A ring of 22 squares around 1/6 of a flux quantum

· · A · · · · ·
· B C D · · · ·
E F ○ G H I J K
L M ○ ○ ○ N O ·
P Q R S T U V ·

A flux f = 1/6 threads the hole ○, and the lettered unit squares are field-free, with Neumann walls. Bound the lowest eigenvalue λ₁ of the continuum magnetic Laplacian.

Bounds, including those on the difference between two levels, are rounded outwards (lower ones down, upper ones up). Gaps and that difference come from the printed bounds.

For an upper bound, let ψ have constant modulus, and let its phase change only across the strips from the hole to the outside: H, R, S and T of length 1; AC, DG, EF, LM and NO of length 2; GHIJK of length 5. They cross at right angles in G and H, and add like resistors, to Σ1/length = 67/10, so λ₁ ≤ (π/3)²/(22×67/10) ≤ 0.00744.

From below, split ψ into its means on the squares and a remainder, which costs at least π². That gives 1/λ₁ ≤ 1/a + 1/π², where a is the lowest level of the squares' graph Laplacian, with the phase π/3 on QR. Less 0.00392, that matrix has these Gaussian pivots:

square | neighbours | diagonal | pivot
A | C | 0.99608 | 0.996
B | C F | 1.99608 | 1.996
C | A B D | 2.99608 | 1.491
D | C G | 1.99608 | 1.325
E | F L | 1.99608 | 1.996
F | B E M | 2.99608 | 1.741
G | D H | 1.99608 | 1.205
H | G I | 1.99608 | 1.166
I | H J N | 2.99608 | 2.138
J | I K O | 2.99608 | 2.528
K | J | 0.99608 | 0.601
L | E M P | 2.99608 | 2.342
M | F L Q | 2.99608 | 1.656
N | I O U | 2.99608 | 2.381
O | J N V | 2.99608 | 1.619
P | L Q | 1.99608 | 1.379
Q | M P R | 2.99608 | 1.090
R | Q S | 1.99608 | 1.079
S | R T | 1.99608 | 1.069
T | S U | 1.99608 | 1.061
U | N T V | 2.99608 | 1.380
V | O U | 1.99608 | 2.1×10⁻⁵

All 22 are positive, so a > 0.00392 and λ₁ ≥ 0.00391. On Crouzeix–Raviart triangles of diameter h:

h | edges | Liu's bound | linear Ritz | gap/Ritz | time
1 | 150 | 0.00434 | 0.00542 | 20% | 20 ms
1/2 | 564 | 0.00461 | 0.00505 | 8.7% | 40 ms
1/4 | 2184 | 0.00473 | 0.00491 | 3.7% | 70 ms
1/8 | 8592 | 0.004786 | 0.004855 | 1.4% | 0.4 s

Given Liu's bound on a higher level, Lehmann–Goerisch with quartic elements encloses two.

f | graph bound | given | λ₁ | λ₂ | strips' bound
1/12 | 0.000981 | λ₃ ≥ 0.242 | 0.001208 to 0.001209 | 0.1139 to 0.1140 | 5π²/26532 ≤ 0.00186
1/6 | 0.00391 | λ₃ ≥ 0.256 | 0.004819 to 0.004820 | 0.1024 to 0.1025 | 5π²/6633 ≤ 0.00744
1/4 | 0.00877 | λ₃ ≥ 0.272 | 0.01078 to 0.01079 | 0.08748 to 0.08749 | 5π²/2948 ≤ 0.0168
1/3 | 0.0153 | λ₃ ≥ 0.289 | 0.01903 to 0.01904 | 0.07162 to 0.07164 | 20π²/6633 ≤ 0.0298
5/12 | 0.0238 | λ₃ ≥ 0.301 | 0.02939 to 0.02940 | 0.05631 to 0.05632 | 125π²/26532 ≤ 0.0465
1/2 | 0.0322 | λ₃ ≥ 0.305 | 0.03983 to 0.03984 | 0.04416 to 0.04417 | 5π²/737 ≤ 0.0670

At f = 1/2 they avoid crossing by 0.00432 to 0.00434, and the lower quartic state has these probabilities, in percent and uncertified:

  ·   · 5.4   ·   ·   ·   ·   ·
  · 3.6 5.1 6.5   ·   ·   ·   ·
1.8 2.2   ○ 7.2 7.7 8.0 8.4 8.9
1.2 1.1   ○   ○   ○ 7.1 7.7   ·
0.8 0.4 0.1 1.0 3.1 5.7 7.0   ·